How much frustration a ferromagnet on a partly triangle-decorated triakis triangular lattice survives, J = (J₁, −1, −0.25)

Spins 1/2 sit on the infinite triakis triangular lattice with an extra site joined to both ends of each bond of one kind. Its 2D cell has six sites (A, B1, B2, C1 to C3), and A(1,0) is A shifted by (1,0) cells. Each cell's 15 bonds form three symmetry classes:
class 1, J₁ > 0: A–A(1,0), A–A(0,1), A–A(1,−1) (original bonds, making a connected net)
class 2, J₂ = −1: A–C1, A–C1(0,1), A–C2, A–C2(−1,1), A–C3, A–C3(−1,0) (making a connected net)
class 3, J₃ = −0.25: A–B1, A–B1(−1,0), A–B1(0,−1), A–B2, A–B2(1,0), A–B2(0,1) (original bonds, making a connected net)
H = Σ J Sᵢ·Sⱼ counts each bond once, with ħ = 1. Bound J₁*, the largest J₁ at which the fully polarized state is a ground state.

Bounds are rounded outwards (lower ones down, upper ones up). Gaps come from the printed bounds.

Let p₁, p₂, p₃ average the singlet projector Π = 1/4 − S·S by class. A cell's energy exceeds the polarized state's by −3J₁p₁ + 6p₂ + 1.5 p₃. Three spins obey aΠ₁₂ + bΠ₂₃ ≥ Π₁₃/(1/a + 1/b) for a, b > 0, like conductances in series. The path A–C3–A(1,0) spans a class-1 bond. Sharing each ferromagnetic coupling among that path's symmetry copies gives 1 to each of its two class-2 bonds. So J₁* ≥ 1/(2 × 1) = 1/2.

To test a magnon, tilt the spins by small angles proportional to u = 3, 1, 1, 0, 0, 3 on A, B1, B2, C1, C2, C3, changing sign with each step along the second axis. A bond's Π is then proportional to (Δu)², and by class Σ(Δu)² is 2 × 6² = 72, 4 × 3² = 36 and 4 × 2² + 2 × 4² = 48. So J₁* ≤ (36 + 0.25 × 48)/72 = 2/3 < 0.667.

A search for compact bound states of two, three or four magnons found none that beats one magnon.

Spread the coefficients of −3J₁p₁ + 6p₂ + 1.5 p₃ over a cluster to make an operator W, perhaps with added terms whose weights cancel over equivalent places. If W ≥ 0, then summing its symmetry copies shows that no state lies below the polarized one, so J₁* ≥ J₁. Here is one of 12 clusters tried with tuned weights, the best trade-off of bound and simplicity in its size range:
I, B1 with its three neighbours and one further site: B1, A, A(1,0), A(0,1), C2(0,1)
The table has the best J₁ at which a search by Newton's method certified each, to 0.001, with the number of free weights in brackets.
cluster | sites | equal weights | tuned weights | added pair terms | added four-site terms | gap relative to 0.667 | seconds
I | 5 | 0.166 | 0.666 (2) | none free | 0.666 (3) | 0.15% | <0.1

At J₁ = 0.66, number the sites of I from 1 to 5 and share out these weights evenly:
Π, class 1, total −1.98: −0.32 over 2–3, 2–4; −1.66 over 3–4
Π, class 2, total 6: 6 over 3–5, 4–5
Π, class 3, total 1.5: 0.5 over 1–2; 1 over 1–3, 1–4
Interval Cholesky factorization proves W ≥ 0.0088 outside the polarized multiplet, where it vanishes, so J₁* ≥ 0.66. The table's 0.666 comes from a separate certificate at that J₁, with the weights tuned to seven decimals.

The best lower bound is the table's entry for I with tuned weights, whose certificate isn't printed. So 0.666 ≤ J₁* ≤ 0.667. The two sides are only 0.001 apart.